Cutting planes from counting electrons and coupling spins: 6 electrons in 5 orbitals of CoB at 2.20 Å

CoB, with its nuclei 2.20 Å apart along z. We keep 6 electrons in 5 localized ROHF/def2-TZVP orbitals of the triplet, and freeze the other 26. Filled in the mean field: 1 = dyz(Co), 2 = σ(Co–B). Half filled: 3 = dz²(Co), 4 = dx²−y²(Co). Empty: 5 = σ*(Co–B).

H = Σ h_pq E_pq + ½ Σ (pq|rs)(E_pq E_rs − δ_qr E_ps), where E_pq = a_p†a_q + b_p†b_q, and a and b annihilate up and down electrons. Our bounds are for this finite model, defined by these rounded integrals, with h_pq = h_qp, (pq|rs) = (qp|rs) = (rs|pq) and all others zero. All energies are in millihartree.
h11 = −3607, h22 = −2078, h33 = −3590, h44 = −3587, h55 = −1728, h23 = −203, h24 = −2, h25 = −108, h34 = −43, h35 = −286, h45 = −6
(11|11) = 870, (11|22) = 345, (11|33) = 830, (11|44) = 829, (11|55) = 334, (22|22) = 390, (22|33) = 343, (22|44) = 335, (22|55) = 307, (33|33) = 882, (33|44) = 826, (33|55) = 335, (44|44) = 925, (44|55) = 332, (55|55) = 289
(12|12) = 9, (13|13) = 23, (14|14) = 34, (15|15) = 6, (23|23) = 10, (24|24) = 3, (25|25) = 80, (34|34) = 40, (35|35) = 22, (45|45) = 6
(11|23) = 47, (11|24) = −2, (11|25) = 46, (11|34) = 18, (11|35) = 92, (11|45) = 2, (22|23) = 22, (22|25) = −74, (22|35) = 8, (33|23) = 51, (33|25) = 48, (33|35) = 100, (44|23) = 40, (44|25) = 53, (44|35) = 88, (55|23) = 14, (55|25) = −34, (55|35) = 14
(12|13) = 3, (12|14) = −5, (12|15) = 3, (13|14) = −8, (13|15) = 4, (14|15) = −3, (23|25) = −7, (23|35) = 11, (24|34) = −1, (24|45) = 4, (25|35) = 9, (34|45) = 5

How far can a lower bound on the energy E of the lowest triplet be raised by linear inequalities that can be derived by hand, with no new matrix conditions? The variational 2-RDM (two-electron reduced density matrix) lower bound, or bootstrap, is a semidefinite program. Its unknowns are the one- and two-body moments (expectation values), and it minimizes ⟨H⟩ under conditions that the true state meets. The moments that it finds, the minimizer, need not be those of any state. They can be taken real, and averaged over spin rotations and the changes of orbitals' signs that leave H unchanged. For an open shell, averaging over rotations makes the program smaller but the bound weaker. We start with the sum rules ⟨N⟩ = 6, ⟨E_pq N⟩ = 6⟨E_pq⟩ and ⟨S²⟩ = 2, and with ⟨O†O⟩ ≥ 0 for every O that removes two electrons (the P condition), adds two (Q) or moves one (G). At each step we try several further conditions, and keep the cheapest that gains at least two thirds as much as the best.

For orbital 1, say, n1 = E11, m1 = 2 − n1, q1 = n1 − 1, S1 is its spin, and z1, s1 and d1 project on zero, single and double occupation. A configuration lists the number of electrons in each orbital. The upper bound comes from a trial state, here the lowest triplet eigenvector, at −10549.834. Its main configurations, with their weights rounded down, are 22110 96.1%, 20112 2.4%, 21111 1.2%, 20211 0.08%, 21210 0.02%, 22011 0.02%. Numbers are computed in floating point unless they are called proved. Proved bounds are rounded outwards. Unproved energies and gains can be off by 1 in their last digit, as we round them so that they add up. Working uses the printed numbers, an expectation value given without working uses the unrounded moments, and a 0 may be a small number rounded.

Step 1. P, Q and G give −10552.705, which leaves a gap of 2.871. We show a few of the moments, rounded, in units of 10⁻⁴. We mostly pick ones that differ a lot from the trial state's, or that a test below depends on.
moment | meaning | trial state | minimizer
m1 | holes in dyz(Co) | 5 | 1250
s3 | dz²(Co) singly occupied | 9984 | 9085
m2n5 | holes in σ(Co–B) times electrons in σ*(Co–B) | 1123 | 1495
S1·S4 | spin correlation of dyz(Co) and dx²−y²(Co) | 0 | 259
S2·S4 | spin correlation of σ(Co–B) and dx²−y²(Co) | −27 | 50
S3·S5 | spin correlation of dz²(Co) and σ*(Co–B) | −21 | −354
E53 | an electron from dz²(Co) to σ*(Co–B) | −217 | −762
Against the trial state, the minimizer changes the terms of H that move no electrons by +10.78. Among the others, it saves most on moving an electron from dz²(Co) to σ*(Co–B) (−5.24), then an electron from σ(Co–B) to σ*(Co–B) (−2.59), then an electron from dz²(Co) to dx²−y²(Co) (−2.05).

To find the numbered tests, we scan thousands of simple inequalities at the minimizer, and pick a few that it breaks, favouring short ones with a large estimated gain.

(1) While dx²−y²(Co) holds one electron, the other orbitals have spin ½ or 3/2, to make 1 in all. Then S4·S = ½(S² + S4² − (S − S4)²) is 1 or −½. So S4·S ≤ s4.
⟨S4·S⟩ = ⟨¾ s4 + S1·S4 + S2·S4 + S3·S4 + S4·S5⟩ = ¾(9839) + 259 + 50 + 2234 + 67 ≈ 9989
⟨s4 − S4·S⟩ = 9839 − 9989 = −150, which is impossible. The trial state gives 26.3. Mixing in 150/176.3 ≈ 85% of the trial state would repair it, so alone it can close at most that much of the gap.

(2) An odd number of electrons in σ(Co–B), dz²(Co) and σ*(Co–B) leaves a net spin. With Y = m2 − q3 − n5 and T = S2 + S3 + S5, Y + 2Tz is odd, so its square is at least 1, and averaging over rotations gives 3Y² + 4T² ≥ 3.
⟨Y²⟩ = ⟨1 + m2 + n5 + 2 z2 − s3 + 2 d5 − 2 m2q3 − 2 m2n5 + 2 q3n5⟩ = 10000 + 770 + 1036 + 2(303) − 9085 + 2(361) − 2(15) − 2(1495) + 2(3) = 1035
⟨T²⟩ = ⟨¾ s2 + ¾ s3 + ¾ s5 + 2 S2·S3 + 2 S2·S5 + 2 S3·S5⟩ = ¾(164) + ¾(9085) + ¾(314) + 2(−90) + 2(−12) + 2(−354) ≈ 6260
⟨3Y² + 4T² − 3⟩ = 3(1035) + 4(6260) − 30000 = −1855, which is impossible. The trial state gives 241.

(3) X = n5 − m2, the electrons in σ(Co–B) and σ*(Co–B) less 2, takes integer values, so X² ≥ X.
⟨X⟩ = ⟨n5 − m2⟩ = 1036 − 770 = 266
⟨X²⟩ = ⟨m2 + n5 + 2 z2 + 2 d5 − 2 m2n5⟩ = 770 + 1036 + 2(303) + 2(361) − 2(1495) = 144
⟨½X(X − 1)⟩ = ½(144) − ½(266) = −61, which is impossible. The trial state gives 11.8. So alone it can close at most 61/72.8 ≈ 84% of the gap.

A triangle inequality says that the probabilities of an occupation pattern on three spin orbitals and of its opposite have a nonnegative sum.
A condition's cost is its number of Lagrange multipliers: one for an equation or inequality, and r(r + 1)/2 for each spin block with r rows, which makes 1000 for P, Q and G. Its gain is the rise in the bound when we add it and solve again.
condition | cost | gain
(1) alone | 1 | 0.057
(2) alone | 1 | 0.291
(3) alone | 1 | 0.331
(1) for every choice of orbitals | 5 | 0.319
(2) for every choice of orbitals | 10 | 0.291
(3) for every choice of orbitals | 10 | 0.355
all triangle inequalities | 240 | 0.316
We keep (3) alone, and the gap falls to 2.540.

Step 2.
moment | meaning | trial state | minimizer
d5 | σ*(Co–B) doubly occupied | 246 | 371
m1 | holes in dyz(Co) | 5 | 972
s3 | dz²(Co) singly occupied | 9984 | 9222
S3·S5 | spin correlation of dz²(Co) and σ*(Co–B) | −21 | −259
E53 | an electron from dz²(Co) to σ*(Co–B) | −217 | −666

(4) Let T = S2 + S3 + S5, the spin of σ(Co–B), dz²(Co) and σ*(Co–B), and X = s3 − s2 − s5. If just 3 is singly occupied, X = 1 and a spin is left over, so T² ≥ ¾. Otherwise X ≤ 0. So T² ≥ ¾X.
⟨T² − ¾X⟩ = ⟨(3/2) s2 + (3/2) s5 + 2 S2·S3 + 2 S2·S5 + 2 S3·S5⟩ = (3/2)(118) + (3/2)(150) + 2(−63) + 2(−6) + 2(−259) = −254, which is impossible. The trial state gives 266. So alone it can close at most 254/520 ≈ 49% of the gap.

(5) Let T = S3 + S5, the spin of dz²(Co) and σ*(Co–B), and R = S − T. They must couple to spin 1, so T·S = ½(S² + T² − R²) is 0 if T² = 0, and otherwise has these ranges: T² = ¾, −½ to 1; T² = 2, −1 to 2. So 4 T² − 3 T·S ≥ 0.
⟨T²⟩ = ⟨¾ s3 + ¾ s5 + 2 S3·S5⟩ = ¾(9222) + ¾(150) + 2(−259) = 6511
⟨T·R⟩ = ⟨S1·S3 + S2·S3 + S3·S4 + S1·S5 + S2·S5 + S4·S5⟩ = 60 + (−63) + 2276 + 16 + (−6) + 77 = 2360
With T·S = T² + T·R, ⟨4 T² − 3 T·S⟩ = ⟨T² − 3 T·R⟩ = 6511 − 3(2360) = −569, which is impossible. The trial state gives 186. So alone it can close at most 569/755 ≈ 75% of the gap.

(6) The spin of dz²(Co) can couple to σ*(Co–B) only while that holds one electron, and S3·S5 is −¾ in a singlet and ¼ in a triplet. So S3·S5 ≥ −¾ s5.
⟨¾ s5 + S3·S5⟩ = ¾(150) + (−259) = −146.5, which is impossible. The trial state gives 83. So alone it can close at most 146.5/229.5 ≈ 64% of the gap.

condition | cost | gain
(4) alone | 1 | 0.102
(5) alone | 1 | 0.132
(6) alone | 1 | 0.256
(1) for every choice of orbitals | 5 | 0.340
(5) for every choice of orbitals | 10 | 0.138
(6) for every choice of orbitals | 20 | 0.256
(4) for every choice of orbitals | 30 | 0.102
all triangle inequalities | 240 | 0.295
We keep (6) alone, and the gap falls to 2.284.

Step 3.
moment | meaning | trial state | minimizer
m1 | holes in dyz(Co) | 5 | 915
q3 | excess electrons in dz²(Co) | 11 | 700
s3 | dz²(Co) singly occupied | 9984 | 9237
m1q4 | holes in dyz(Co) times excess electrons in dx²−y²(Co) | 1 | 160
E53 | an electron from dz²(Co) to σ*(Co–B) | −217 | −724

(7) X = m1 − q4, or 3 less the electrons in dyz(Co) and dx²−y²(Co), takes integer values, so X² ≥ X.
⟨X⟩ = ⟨m1 − q4⟩ = 915 − 100 = 815
⟨X²⟩ = ⟨1 + m1 + 2 z1 − s4 − 2 m1q4⟩ = 10000 + 915 + 2(34) − 9883 − 2(160) = 780
⟨½X(X − 1)⟩ = ½(780) − ½(815) = −17.5, which is impossible. The trial state gives 2.3.

(8) Let T = S1 + S4, the spin of dyz(Co) and dx²−y²(Co), and R = S − T. They must couple to spin 1, so T·S = ½(S² + T² − R²) is 0 if T² = 0, and otherwise has these ranges: T² = ¾, −½ to 1; T² = 2, −1 to 2. So 2 + 4 T² − 5 T·S ≥ 0.
⟨T²⟩ = ⟨¾ s1 + ¾ s4 + 2 S1·S4⟩ = ¾(847) + ¾(9883) + 2(188) = 8423.5
⟨T·R⟩ = ⟨S1·S2 + S1·S3 + S1·S5 + S2·S4 + S3·S4 + S4·S5⟩ = 1 + 46 + (−5) + 56 + 2286 + 4 = 2388
With T·S = T² + T·R, ⟨2 + 4 T² − 5 T·S⟩ = ⟨2 − T² − 5 T·R⟩ = 20000 − 8423.5 − 5(2388) = −363.5, which is impossible. The trial state gives 132. So alone it can close at most 363.5/495.5 ≈ 73% of the gap.

(9) An orbital that is empty or doubly occupied acts as a spin ½ (Anderson's pseudospin), which adding a pair flips. W = ¼[(n2 − 1)(n3 − 1) + (E23² + E32²)] is a product of the pseudospins of σ(Co–B) and dz²(Co). It is ¼ or −¾ if neither is singly occupied, and otherwise 0. So W ≤ ¼(1 − s3).
⟨¼(1 − s3) − W⟩ = ⟨¼ − ¼ q3 − ¼ s3 + ¼ m2q3 − ½ E32²⟩ = 2500 − ¼(700) − ¼(9237) + ¼(−37) − ½(89) = −38, which is impossible. The trial state gives 1.6.

condition | cost | gain
(7) alone | 1 | 0.008
(8) alone | 1 | 0.081
(9) alone | 1 | 0.036
(1) for every choice of orbitals | 5 | 0.091
(7) for every choice of orbitals | 10 | 0.008
(8) for every choice of orbitals | 10 | 0.081
(9) for every choice of orbitals | 20 | 0.036
all triangle inequalities | 240 | 0.039
The last addition has cut the gain of all triangle inequalities from 0.295 to 0.039. We keep (8) alone, and the gap falls to 2.203.

One more scan finds no promising inequality that differs much from the earlier tests, so we stop.

Erdahl's T1 condition is ⟨O†O + OO†⟩ ≥ 0 for any sum O of products of three annihilators. The three-body terms cancel. T2 is like T1, but for products of a creator followed by two annihilators. T2′ extends T2 by letting each of its two squares add its own single annihilators, on any of the same orbitals, to O.
These three additions cost 3, and close 23% of the gap. Leaving out each addition in turn would lose 0.354, 0.009 and 0.081. For comparison, P, Q and G would leave 0.860 with all of T1 at a cost of 875, or 0.062 with all of T2′ at a cost of 10455. On top of all of T2′, our inequalities would add next to nothing.

For the member of the multiplet with Sz = S, which S₊ annihilates, instead of the average over rotations, P, Q and G alone would cost 2795 and leave an energy gap of 0.029.

For the conditions that we kept, the Lagrange multipliers write H as a constant plus terms with nonnegative expectation values (a sum-of-squares certificate, too long to print). Rounding them and the trial state, checking in exact arithmetic and rounding the result outwards proves −10552.038 ≤ E ≤ −10549.833.
Evaluating the certificate in the trial state shows where the remaining gap is, rounded so as to add up: 0.130 in P, 0.366 in Q, 1.439 in G, 0.127 in (3), 0.081 in (6) and 0.060 in (8).